Mean-field theory and entanglement in the XY model on a tree of five sites

Each site has a spin ½ with Pauli matrices X, Y, Z, and a string is a product of these. Is the lowest energy of a product of single-site states also a lower bound on the lowest eigenvalue E₀?
  (a) H = X₁X₂ + X₂X₃ + X₂X₄ + X₄X₅ + 2Y₁Y₂ + 2Y₂Y₃ + 2Y₂Y₄ + 2Y₄Y₅
  (b) H = −2X₁X₂ − 2X₂X₃ + X₂X₄ − 2X₄X₅ − Y₁Y₂ − Y₂Y₃ − Y₂Y₄ − Y₄Y₅

Bounds are rounded outwards (lower ones down, upper ones up). Percentages come from the rounded numbers as printed.

(a) Such a product, with Bloch vectors (xᵢ, yᵢ, zᵢ), has the energy E = x₁x₂ + x₂x₃ + x₂x₄ + x₄x₅ + 2y₁y₂ + 2y₂y₃ + 2y₂y₄ + 2y₄y₅. Each vector has length at most 1, so with one Lagrange multiplier for each site,
  L = 2(x₁² + y₁²) + 6(x₂² + y₂²) + 2(x₃² + y₃²) + 4(x₄² + y₄²) + 2(x₅² + y₅²) ≤ 16,
and completing the squares gives
  2E + L = 2(y₁ + y₂)² + 2(y₂ + y₃)² + 2(y₂ + y₄)² + 2(y₄ + y₅)² + (1/2)(2x₁ + x₂)² + (1/2)(x₂ + 2x₃)² + (1/2)(x₄ + 2x₅)² + (1/5)(5x₂ + x₄)² + (33/10)x₄².
So every product of single-site states, and every mixture of them, has E ≥ −8.

Now allow entanglement, and start from the uniform mixture with Y₁Y₂ = Y₂Y₃ = Y₂Y₄ = Y₄Y₅ = −1. With c = cos θ and s = sin θ, U = exp(iθG/2) has U†PU = cP + i·sPG if P anticommutes with G. Apply U in turn for
  G = Y₂Z₄X₅, c₁ = 15/17, s₁ = 8/17
  G = Y₁Z₂X₃, c₂ = 24/25, s₂ = 7/25
  G = X₁Z₂Y₃, c₃ = 24/25, s₃ = 7/25
  G = X₂Z₄Y₅, c₄ = 40/41, s₄ = 9/41
Only products of the fixed strings have nonzero means in the starting state, so ⟨X₁X₂⟩ = −s₃ = −7/25, ⟨X₂X₃⟩ = −s₂ = −7/25, ⟨X₂X₄⟩ = −s₄ = −9/41, ⟨X₄X₅⟩ = −s₁ = −8/17, ⟨Y₁Y₂⟩ = −c₂c₄ = −192/205, ⟨Y₂Y₃⟩ = −c₃c₄ = −192/205, ⟨Y₂Y₄⟩ = −c₁c₂c₃ = −1728/2125, ⟨Y₄Y₅⟩ = −c₄ = −40/41. This gives ⟨H⟩ = −7/25 − 7/25 − 9/41 − 8/17 + 2·(−192/205) + 2·(−192/205) + 2·(−1728/2125) + 2·(−40/41) ≤ −8.5740. That is 7.2% deeper than the bound on products. So mean-field theory gives no lower bound, and every ground state is entangled.

On any set of mutually anticommuting strings P, Σ⟨P⟩² ≤ 1, because the operator Σ⟨P⟩P has the mean Σ⟨P⟩² and squares to that same number. These inequalities can be added with weights. The weighted sets
  1 × {X₂X₃, Y₁Y₂}
  1 × {X₁X₂, Y₂Y₃}
  1 × {X₄X₅, Y₂Y₄}
  1 × {X₂X₄, Y₄Y₅}
add up to ⟨X₁X₂⟩² + ⟨X₂X₃⟩² + ⟨X₂X₄⟩² + ⟨X₄X₅⟩² + ⟨Y₁Y₂⟩² + ⟨Y₂Y₃⟩² + ⟨Y₂Y₄⟩² + ⟨Y₄Y₅⟩² ≤ 4. By Cauchy–Schwarz, with each squared coupling divided by its coefficient in that sum,
  ⟨H⟩² ≤ 4·(1 + 1 + 1 + 1 + 4 + 4 + 4 + 4) = 80,
so all states have ⟨H⟩ ≥ −4√5 ≥ −8.9443.

Hence −8.9443 ≤ E₀ ≤ −8.5740, a gap of 4.3% of the trial energy's depth below the spectrum's mean (at 0). Numerically (uncertified) E₀ ≈ −8.6131, so the lower bound has 89% of the slack.

(b) Here E = −2x₁x₂ − 2x₂x₃ + x₂x₄ − 2x₄x₅ − y₁y₂ − y₂y₃ − y₂y₄ − y₄y₅. With
  L = 2(x₁² + y₁²) + 5(x₂² + y₂²) + 2(x₃² + y₃²) + 3(x₄² + y₄²) + 2(x₅² + y₅²) ≤ 14,
we have
  2E + L = 2(x₁ − x₂)² + 2(−x₂ + x₃)² + (x₂ + x₄)² + 2(x₄ − x₅)² + (1/2)(2y₁ − y₂)² + (1/2)(−y₂ + 2y₃)² + (1/2)(−y₄ + 2y₅)² + (1/4)(4y₂ − y₄)² + (9/4)y₄².
So every product of single-site states has E ≥ −7.

Now allow entanglement, and start from the uniform mixture with X₁X₂ = X₂X₃ = X₄X₅ = Y₄Y₅ = 1. Apply U in turn for
  G = X₂Z₄Y₅, c₁ = 21/29, s₁ = −20/29
  G = X₁Z₂Y₃, c₂ = 12/13, s₂ = −5/13
  G = Y₁Z₂X₃, c₃ = 12/13, s₃ = −5/13
  G = Y₂Z₄X₅, c₄ = 40/41, s₄ = −9/41
Then ⟨X₁X₂⟩ = c₂c₄ = 480/533, ⟨X₂X₃⟩ = c₃c₄ = 480/533, ⟨X₂X₄⟩ = s₁c₂c₃ = −2880/4901, ⟨X₄X₅⟩ = c₄ = 40/41, ⟨Y₁Y₂⟩ = −s₃ = 5/13, ⟨Y₂Y₃⟩ = −s₂ = 5/13, ⟨Y₂Y₄⟩ = −s₄ = 9/41, ⟨Y₄Y₅⟩ = c₁ = 21/29. This gives ⟨H⟩ = −2·(480/533) − 2·(480/533) − 2880/4901 − 2·(40/41) − 5/13 − 5/13 − 9/41 − 21/29 ≤ −7.8539. That is 12% deeper than the bound on products, so the ground state is entangled.

The weighted sets
  3 × {X₂X₃, Y₁Y₂}
  3 × {X₁X₂, Y₂Y₃}
  3 × {X₄X₅, Y₂Y₄}
  2 × {X₂X₄, Y₄Y₅}
add up to 3⟨X₁X₂⟩² + 3⟨X₂X₃⟩² + 2⟨X₂X₄⟩² + 3⟨X₄X₅⟩² + 3⟨Y₁Y₂⟩² + 3⟨Y₂Y₃⟩² + 3⟨Y₂Y₄⟩² + 2⟨Y₄Y₅⟩² ≤ 11. By Cauchy–Schwarz,
  ⟨H⟩² ≤ 11·(4/3 + 4/3 + 1/2 + 4/3 + 1/3 + 1/3 + 1/3 + 1/2) = 66,
so all states have ⟨H⟩ ≥ −√66 ≥ −8.1241.

Hence −8.1241 ≤ E₀ ≤ −7.8539, a gap of 3.4% of the trial energy's depth below the spectrum's mean (at 0). Numerically E₀ ≈ −7.8943, so the lower bound has 85% of the slack.